Using the spin of an open shell in a 2-RDM bound: 5 electrons in 6 orbitals of the radical cation of [3]dendralene

C₆H₈⁺, the radical cation of [3]dendralene (SMILES C=CC(=C)C=C, with its heavy atoms numbered from the left). Bond lengths in Å: C3–C4 1.37; C3–C5 1.45; C5–C6 1.34; C6–H14 1.08. We keep 5 electrons in 6 atom-centred combinations of ROHF/6-31G orbitals of the doublet, and freeze the other 38. They are 1 = sp(C6→H14), 2 = s(H14), 3 = p(C3), 4 = p(C5), 5 = p(C6), 6 = p(C4).

H = Σ h_pq E_pq + ½ Σ (pq|rs)(E_pq E_rs − δ_qr E_ps), where E_pq = a_p†a_q + b_p†b_q, and a and b annihilate up and down electrons. Our bounds are for this finite model, defined by these rounded integrals, with h_pq = h_qp, (pq|rs) = (qp|rs) = (rs|pq) and all others zero. Repulsion integrals under 2 were replaced by their mean field. All energies are in millihartree.
h11 = −2126, h22 = −1687, h33 = −1277, h44 = −1659, h55 = −1925, h66 = −1150, h12 = −428, h13 = 6, h14 = −6, h15 = 2, h16 = 10, h24 = 8, h25 = 1, h34 = −117, h35 = −34, h36 = −133, h45 = −116, h46 = 11, h56 = −12
(11|11) = 812, (11|22) = 502, (11|33) = 190, (11|44) = 316, (11|55) = 608, (11|66) = 137, (22|22) = 830, (22|33) = 146, (22|44) = 228, (22|55) = 374, (22|66) = 114, (33|33) = 565, (33|44) = 302, (33|55) = 203, (33|66) = 306, (44|44) = 620, (44|55) = 329, (44|66) = 203, (55|55) = 599, (55|66) = 144, (66|66) = 561
(12|12) = 14, (14|14) = 2, (15|15) = 68, (25|25) = 4, (34|34) = 3, (36|36) = 7, (45|45) = 6
(11|13) = −2, (11|14) = −5, (11|15) = −2, (11|34) = −3, (11|35) = 12, (11|45) = −20, (11|56) = 6, (22|12) = 24, (22|14) = −3, (22|23) = 3, (22|34) = −2, (22|35) = 7, (22|45) = −7, (22|56) = 2, (33|12) = −4, (33|34) = −8, (33|35) = 2, (33|36) = −22, (33|45) = −3, (44|12) = −5, (44|14) = 2, (44|34) = −5, (44|35) = 6, (44|36) = −7, (44|45) = −13, (44|56) = 2, (55|12) = −12, (55|14) = −2, (55|15) = −2, (55|34) = −2, (55|35) = 12, (55|45) = −13, (55|56) = 5, (66|12) = −2, (66|34) = −3, (66|36) = −25, (66|45) = −2, (66|56) = 6
(13|15) = 2, (14|15) = −6, (15|25) = 2, (15|45) = −2

How cheaply can we narrow the window on the energy E of the lowest doublet, and how much comes from its spin alone? The variational 2-RDM (two-electron reduced density matrix) lower bound, or bootstrap, is a semidefinite program. Its unknowns are the one- and two-body moments (expectation values), and it minimizes ⟨H⟩ under conditions that the true state meets. The moments that it finds, the minimizer, need not be those of any state. They can be taken real, and averaged over spin rotations. For an open shell, averaging over rotations makes the program smaller but the bound weaker. We start with the sum rules ⟨N⟩ = 5, ⟨E_pq N⟩ = 5⟨E_pq⟩ and ⟨S²⟩ = ¾, and with ⟨O†O⟩ ≥ 0 for every O that removes two electrons (the P condition), adds two (Q) or moves one (G). Our plan from the start is to take the state with Sz = S in place of the average over rotations. In the first step we compare that with some cheap conditions, and then we set a target for the gap. At each later step we try further conditions, going on to larger ones, up to a limit, if none gains much. We shortlist them by their results, and from that list keep the cheapest that meets the target, or else the cheapest that gains at least two thirds as much as the best.

For orbital 1, say, α1 = a1†a1, β1 = b1†b1, α1′ = 1 − α1, n1 = E11, q1 = n1 − 1, S1 is its spin, and s1 projects on single occupation. A configuration lists the number of electrons in each orbital. The upper bound comes from a trial state, here the lowest doublet eigenvector, at −6720.616. Its main configurations, with their weights rounded down, are 110111 20.1%, 200111 9.9%, 111110 8.6%, 110201 7.6%, 111011 5.5%, 111101 5.2%. Numbers are computed in floating point unless they are called proved. Proved bounds are rounded outwards. Unproved energies and gains can be off by 1 in their last digit, as we round them so that they add up. Working uses the printed numbers, an expectation value given without working uses the unrounded moments, and a 0 may be a small number rounded.

Step 1. P, Q and G give −6727.037, which leaves a gap of 6.421. We show a few of the moments, rounded, in units of 10⁻⁵. We mostly pick ones that differ a lot from the trial state's, or that a test below depends on.
moment | meaning | trial state | minimizer
q1q5 | excess electrons in sp(C6→H14) times excess electrons in p(C6) | −6490 | −7644
S1·S2 | spin correlation of sp(C6→H14) and s(H14) | −42580 | −42968
S1·S5 | spin correlation of sp(C6→H14) and p(C6) | 1596 | 2772
S2·S6 | spin correlation of s(H14) and p(C4) | −194 | 550
S3·S4 | spin correlation of p(C3) and p(C5) | −8950 | −10987
S3·S6 | spin correlation of p(C3) and p(C4) | −7020 | −9425
E63 | an electron from p(C3) to p(C4) | 49198 | 50850
Against the trial state, the minimizer changes the terms of H that move no electrons by −9.45. Among the others, it saves most on moving an electron from p(C3) to p(C4) (−5.48), then an electron from p(C3) to p(C5) (−2.27).

In this step we search separately for inequalities that involve the total spin, and reserve up to two numbered tests for them, even if other kinds of test promise more. To find the other numbered tests, we scan thousands of simple inequalities and equations at the minimizer, and pick a few that it breaks, favouring short ones with a large estimated gain.

(1) Let T = S1 + S2, the spin of sp(C6→H14) and s(H14), and R = S − T. They must couple to spin ½, so T·S = ½(S² + T² − R²) is 0 if T² = 0, and otherwise has these ranges: T² = ¾, −¼ to ¾; T² = 2, −½ to 1. So T² − T·S ≥ 0.
⟨T·R⟩ = ⟨S1·S3 + S1·S4 + S1·S5 + S1·S6 + S2·S3 + S2·S4 + S2·S5 + S2·S6⟩ = −275 + (−1678) + 2772 + 125 + 545 + 1553 + (−2757) + 550 = 835
With T·S = T² + T·R, ⟨T² − T·S⟩ = ⟨−T·R⟩ = −835, which is impossible. The trial state gives 194. Mixing in 835/1029 ≈ 81% of the trial state would repair it, so alone it can close at most that much of the gap.

Erdahl's T2 condition is ⟨O†O + OO†⟩ ≥ 0 for any sum O of products of a creator followed by two annihilators. The three-body terms cancel.
(2) This tests the spins and occupations of sp(C6→H14), s(H14) and p(C6) with the T2 operators u = b1†a1a2 and v = b5†a2a5, writing (u,v) for ⟨u†v + vu†⟩.
(u,u) = ⟨α1β1′α2 + α1′β1α2′⟩ = ⟨β1 − α1β1 + α1α2 − β1α2⟩ = 58524 − 29845 + 22 − 28667 = 34
(v,v) = ⟨α2α5β5′ + α2′α5′β5⟩ = ⟨β5 + α2α5 − α2β5 − α5β5⟩ = 37215 + 15091 − 16930 − 5880 = 29496
(u,v) = ⟨a1†b5†b1a5⟩ = −1848
For O = 16u + v, (O,O) = 256(34) + 29496 + 32(−1848) = −20936, which is impossible. The trial state gives 17828.

(3) X = α1 + β1 + α2 + β2 + β5 − 2 takes integer values, so X(X − 1) ≥ 0.
⟨½X(X − 1)⟩ = ⟨3 − 2 α1 − 2 β1 − 2 α2 − 2 β2 − 2 β5 + α1β1 + α1α2 + β1α2 + α1β2 + β1β2 + α1β5 + β1β5 + α2β2 + α2β5 + β2β5⟩ = 300000 − 2(58524) − 2(58524) − 2(41334) − 2(41334) − 2(37215) + 29845 + 22 + 28667 + 28667 + 22 + 20034 + 21882 + 12560 + 16930 + 15091 = −142, which is impossible. The trial state gives 71.

T1 is like T2, but for products of three annihilators. Braces limit O to some orbitals. Doublet or quartet limits O to that spin.
A condition's cost is its number of Lagrange multipliers: one for an equation or inequality, and r(r + 1)/2 for each spin block with r rows, which makes 2034 for P, Q and G. Its least eigenvalue is that of its matrix at the current minimizer, in the moments' units, with a row for each distinct product of operators. Its gain is the rise in the bound when we add it and solve again.
Instead of averaging over rotations, we can take the member |ψ⟩ of the multiplet with Sz = S. Its up and down moments are then separate unknowns, the sum rules say that N↑ − 3, N↓ − 2 and S₊ = Σ a_p†b_p annihilate it, and each block has one change in Sz instead of one spin.
To search for good orbitals for a type of condition, we estimate the gains of many choices, solve with up to three of the most promising, and list the best. Other candidates may just take the orbitals of a numbered test. In all we solve with 14 conditions, and list 9.
condition | cost | least eigenvalue | gain
(1) alone | 1 | – | 0.212
(1) for every choice of orbitals | 15 | – | 0.212
(3) for every choice of orbitals | 60 | – | 0.326
quartet T1 | 210 | −290 | 0.432
quartet T2 on {3,4,5,6} | 300 | −694 | 1.201
T2 on {1,2,5} | 423 | −298 | 0.364
doublet T1 on {1,3,4,5,6} | 820 | −794 | 2.441
T1 on {1,2,4,5,6} | 875 | −672 | 2.915
P, Q and G for Sz = S | 5772 | – | 3.684
Taking Sz = S gains most in this table, but we put a low cap on the others' cost. Adding all of T1 instead would gain 5.232 at a cost of 2695. As planned, we take Sz = S from now on, and the gap falls to 2.737. We set a target of 0.2.

Step 2. The unit is now 10⁻⁴.
moment | meaning | trial state | minimizer
α3 − β3 | spin density of p(C3) | 1492 | 1431
α5 − β5 | spin density of p(C6) | 1707 | 1801
S1·S5 | spin correlation of sp(C6→H14) and p(C6) | 160 | 250
S2·S5 | spin correlation of s(H14) and p(C6) | −170 | −243
E63 | an electron from p(C3) to p(C4) | 4920 | 4939

The negative eigenvalues of the whole T1 matrix, over spin orbitals, add up to −565 in those units, with most weight on products of the orbitals 125 (14%), 445 (6%), 145 (5%) and 124 (5%). Those of T2 add up to −2678, led by 4†12 (4%), 1†12 (3%), 5†12 (3%) and 5†45 (3%).

(4) This tests the spins and occupations of sp(C6→H14), s(H14) and p(C6) with the T1 operators u = a1a2b5 and v = b1a2a5.
(u,u) = ⟨α1α2β5 + α1′α2′β5′⟩ = ⟨1 − α1 − α2 − β5 + α1α2 + α1β5 + α2β5⟩ = 10000 − 5871 − 4129 − 2875 + 4 + 1542 + 1325 = −4, which is already impossible
(v,v) = ⟨β1α2α5 + β1′α2′α5′⟩ = ⟨1 − β1 − α2 − α5 + β1α2 + β1α5 + α2α5⟩ = 10000 − 5821 − 4129 − 4676 + 2844 + 2570 + 1921 = 2709
(u,v) = ⟨−a1†b5†b1a5⟩ = 170
For O = 15u − v, (O,O) = 225(−4) + 2709 − 30(170) = −3291, which is impossible. The trial state gives 1309.

(5) In a doublet, the spins of p(C3) and p(C4) are correlated equally along every axis, since 3 S3z S6z − S3·S6 has spin 2, which can't couple ½ to ½.
⟨3 S3z S6z − S3·S6⟩ = ⟨½ α3α6 − ½ β3α6 − ½ α3β6 + a3†b6†b3a6 + ½ β3β6⟩ = ½(522) − ½(1335) − ½(194) + 496 + ½(0) = −7.5, which is impossible.

T2′ extends T2 by letting each of its two squares add its own single annihilators, on any of the same orbitals, to O. Three sets in braces give the orbitals for each of O's three factors. We can ask that a few orbitals have a positive reduced density matrix, with only the electron numbers and spins that the other orbitals can complete. Its higher moments are new unknowns, shared with any other condition on those orbitals. Spin-resolved P, Q and G count only the part of O|ψ⟩ whose spin equals its Sz = M ≥ 0. With O′ = [S₊, O] and O″ = [S₊, O′], its squared norm is ⟨O†O⟩ − ⟨O′†O′⟩/(2M + 2) + ⟨O″†O″⟩/(2(2M + 2)(2M + 3)). The quadrupole sum rules say that all two-body operators of spin 2 have zero expectation in a doublet.
We solve with 14 conditions, and list 10.
condition | cost | least eigenvalue | gain
(4) with any coefficients | 3 | −14 | 0.176
quadrupole sum rules | 120 | – | 0.297
T2′ on {1,2} | 216 | 1.3 | 0.000
density matrix of {1,2,5} | 218 | – | 1.349
T1 on {2,4}{1,2,5}{1,4,5} | 526 | −28 | 1.264
T1 on {1,2,3,5} | 620 | −26 | 1.000
T2 on {1,2,3,4,5,6}†{2}{1,2} | 642 | −25 | 0.446
spin-resolved Q | 786 | −5.1 | 0.035
spin-resolved P | 786 | −4.1 | 0.017
spin-resolved G | 3294 | −18 | 0.513
We keep the density matrix of {1,2,5}, and the gap falls to 1.388.

Step 3.
moment | meaning | trial state | minimizer
s3 | p(C3) singly occupied | 4084 | 4144
α2 − β2 | spin density of s(H14) | −59 | −29
α4 − β4 | spin density of p(C5) | −46 | −5
S2·S4 | spin correlation of s(H14) and p(C5) | 122 | 161
E63 | an electron from p(C3) to p(C4) | 4920 | 4927

The negative eigenvalues of T1 add up to −474, led by 124 (8%), 125 (7%), 345 (6%) and 455 (5%). Those of T2 add up to −2311, led by 4†12 (3%), 5†45 (3%), 4†45 (3%) and 6†45 (2%).

(6) This tests the amplitude for moving an electron from p(C5) to p(C4) with the T1 operators u = a3a6b6, v = a3b3a6, w = a3a4b6 and x = b3a5a6.
(u,u) = ⟨α3α6β6 + α3′α6′β6′⟩ = ⟨1 − α3 − α6 − β6 + α3α6 + α3β6 + α6β6⟩ = 84
(v,v) = ⟨α3β3α6 + α3′β3′α6′⟩ = ⟨1 − α3 − β3 − α6 + α3β3 + α3α6 + β3α6⟩ = 97
(w,w) = ⟨α3α4β6 + α3′α4′β6′⟩ = ⟨1 − α3 − α4 − β6 + α3α4 + α3β6 + α4β6⟩ = 3076
(x,x) = ⟨β3α5α6 + β3′α5′α6′⟩ = ⟨1 − β3 − α5 − α6 + β3α5 + β3α6 + α5α6⟩ = 1722
(u,v) = ⟨b6†b3 − b6†b3α3 − b6†b3α6⟩ = 34
(u,w) = ⟨−a6†a4 + a6†a4α3 + a6†a4β6⟩ = −518
(u,x) = ⟨a3†b6†b3a5⟩ = −11
(v,w) = ⟨−a4†b6†b3a6⟩ = −86
(v,x) = ⟨a5†a3 − a5†a3β3 − a5†a3α6⟩ = −393
(w,x) = 0
For O = 7u − 5v + w − x, (O,O) = 49(84) + 25(97) + 3076 + 1722 − 70(34) + 14(−518) − 14(−11) − 10(−86) + 10(−393) − 2(0) = −1209, which is impossible. The trial state gives 306.

We solve with 15 conditions, and list 10.
condition | cost | least eigenvalue | gain
T1 on {3,4,6} | 92 | −19 | 0.251
quadrupole sum rules | 120 | – | 0.190
T2′ on {1,2} | 216 | 3.7 | 0.000
density matrix of {3,4,6} | 218 | – | 0.322
T1 on {3,5}{4,6}{3,4,5,6} | 440 | −21 | 0.417
T1 on {3,4,5,6} | 620 | −21 | 0.462
T2 on {1,2,3,4,5,6}†{1}{1,2} | 642 | −15 | 0.118
spin-resolved P | 786 | −6.3 | 0.020
spin-resolved Q | 786 | −5.2 | 0.026
spin-resolved G | 3294 | −19 | 0.353
We keep the density matrix of {3,4,6}, and the gap falls to 1.066.

Step 4.
moment | meaning | trial state | minimizer
α2 − β2 | spin density of s(H14) | −59 | −34
α4 − β4 | spin density of p(C5) | −46 | −24
S1·S6 | spin correlation of sp(C6→H14) and p(C4) | 21 | 0
S3·S6 | spin correlation of p(C3) and p(C4) | −702 | −714
E61 | an electron from sp(C6→H14) to p(C4) | −149 | −294
Against the trial state, the minimizer changes the terms of H that move no electrons by −1.69. Among the others, it saves most on moving an electron from sp(C6→H14) to p(C4) (−0.29), then a pair from sp(C6→H14) to p(C6) (−0.22).

The negative eigenvalues of T1 add up to −391, led by 125 (8%), 124 (7%), 145 (6%) and 455 (6%). Those of T2 add up to −1983, led by 4†12 (3%), 5†45 (3%), 4†45 (3%) and 5†12 (3%).

(7) This tests the amplitude for moving an electron from p(C3) to p(C6) with the T1 operators u = a3a4a6 and v = a4a5a6.
(u,u) = ⟨α3α4α6 + α3′α4′α6′⟩ = ⟨1 − α3 − α4 − α6 + α3α4 + α3α6 + α4α6⟩ = 10000 − 3227 − 4945 − 7183 + 1241 + 537 + 3577 = 0
(v,v) = ⟨α4α5α6 + α4′α5′α6′⟩ = ⟨1 − α4 − α5 − α6 + α4α5 + α4α6 + α5α6⟩ = 10000 − 4945 − 4643 − 7183 + 120 + 3577 + 3078 = 4
(u,v) = ⟨a5†a3 − a5†a3α4 − a5†a3α6⟩ = 861 − (−336) − 1192 = 5
For O = 2u − v, (O,O) = 4(0) + 4 − 4(5) = −16, which is impossible. The trial state gives 6.3.

We solve with 24 conditions, and list 12. From a long list like this one we also drop some at random, but never the best of all.
condition | cost | least eigenvalue | gain
(7) with any coefficients | 3 | −3.1 | 0.022
quadrupole sum rules | 120 | – | 0.096
density matrix of {1,4,5} | 218 | – | 0.234
T1 on {1,2,4,5} | 620 | −10 | 0.213
T1 on {3,4,5,6} | 620 | −11 | 0.176
T2 on {1,2,3,4,5,6}†{1}{1,2} | 642 | −13 | 0.128
spin-resolved P | 786 | −2.7 | 0.021
spin-resolved Q | 786 | −4.7 | 0.017
T2′ on {1,4,5} | 1896 | −7.1 | 0.107
T1 on {1,2,3,4,5} | 2660 | −21 | 0.628
spin-resolved G | 3294 | −16 | 0.153
T2 on {1,2,3,4,5,6}†{1,2}{1,5} | 4002 | −20 | 0.373
We keep T1 on {1,2,3,4,5}, and the gap falls to 0.438.

Step 5. The unit is now 10⁻⁵.
moment | meaning | trial state | minimizer
α2 − β2 | spin density of s(H14) | −592 | −450
α6 − β6 | spin density of p(C4) | 68377 | 68245
S1·S6 | spin correlation of sp(C6→H14) and p(C4) | 208 | 61
S2·S6 | spin correlation of s(H14) and p(C4) | −194 | −90
E63 | an electron from p(C3) to p(C4) | 49198 | 49245

The negative eigenvalues of T1 add up to −1448, led by 125 (8%), 145 (5%), 456 (5%) and 126 (5%). Those of T2 add up to −8725, led by 2†12 (3%), 5†45 (3%), 1†12 (2%) and 4†45 (2%).

(8) In a doublet, the spins of p(C3) and p(C4) are correlated equally along every axis, since S3·S6 − 3 S3z S6z has spin 2, which can't couple ½ to ½.
⟨S3·S6 − 3 S3z S6z⟩ = ⟨−½ α3α6 + ½ β3α6 + ½ α3β6 − a3†b6†b3a6 − ½ β3β6⟩ = −½(5354) + ½(12975) + ½(1848) − 4748 − ½(2) = −14.5, which is impossible.

We solve with 12 conditions, and list 10.
condition | cost | least eigenvalue | gain
quadrupole sum rules | 120 | – | 0.038
density matrix of {1,4,5} | 218 | – | 0.076
spin-resolved Q | 786 | −13 | 0.005
spin-resolved P | 786 | −25 | 0.007
T1 on {1,2,5}{1,2,5}{1,2,4,6} | 1178 | −37 | 0.030
T1 on {1,3,4,5,6} | 2660 | −46 | 0.063
spin-resolved G | 3294 | −70 | 0.057
T2 on {1,2,3,4,5,6}†{1,2}{1,5} | 4002 | −52 | 0.026
all of T1 | 8610 | −103 | 0.214
T2′ on {1,2,4,5} | 9912 | −54 | 0.072
The last addition has cut the gain of T2 on {1,2,3,4,5,6}†{1,2}{1,5} from 0.373 to 0.026. We keep all of T1, and the gap falls to 0.224.

Step 6.
moment | meaning | trial state | minimizer
α1 − β1 | spin density of sp(C6→H14) | 685 | 634
α2 − β2 | spin density of s(H14) | −592 | −531
S1·S3 | spin correlation of sp(C6→H14) and p(C3) | −105 | −143
S2·S3 | spin correlation of s(H14) and p(C3) | 100 | 138
E43 | an electron from p(C3) to p(C5) | 46476 | 46496

The negative eigenvalues of T2 add up to −1660, led by 1†12 (4%), 2†12 (4%), 5†45 (4%) and 4†45 (4%).

condition | cost | least eigenvalue | gain
quadrupole sum rules | 120 | – | 0.011
density matrix of {1,4,5} | 218 | – | 0.040
spin-resolved P | 786 | −2.9 | 0.002
spin-resolved Q | 786 | −1.1 | 0.001
spin-resolved G | 3294 | −18 | 0.014
T2′ on {1,3,4,5} | 9912 | −18 | 0.034
T2 on {1,2,3,4,5}†{1,2,4,5}{1,2,4,5} | 13140 | −18 | 0.025
We keep the density matrix of {1,4,5}, and the gap falls to 0.184.

That meets the target. All three spin-resolved conditions and the quadrupole sum rules, in place of our additions, would leave 2.015. Leaving out each addition in turn would lose 0.053, 0.010, 0.000, 0.178 and 0.040. So T1 on {1,2,3,4,5}, the costliest that the target can spare, could now be dropped, which would save 2660 and leave a gap of 0.184. For comparison, P, Q and G for Sz = S would leave 0.250 with all of T1 at a cost of 8610, or 0.016 with all of T2′ at a cost of 109632.

For the conditions that we kept, the Lagrange multipliers write H as a constant plus terms with nonnegative expectation values (a sum-of-squares certificate, too long to print). Rounding them and the trial state, checking in exact arithmetic and rounding the result outwards proves −6720.801 ≤ E ≤ −6720.615.
Evaluating the certificate in the trial state shows where the remaining gap is, rounded so as to add up: 0.013 in P, 0.003 in Q, 0.100 in G, 0.007 in the density matrix of {1,2,5}, 0.004 in the density matrix of {3,4,6}, 0.046 in all of T1 and 0.011 in the density matrix of {1,4,5}. The other condition has under 0.001.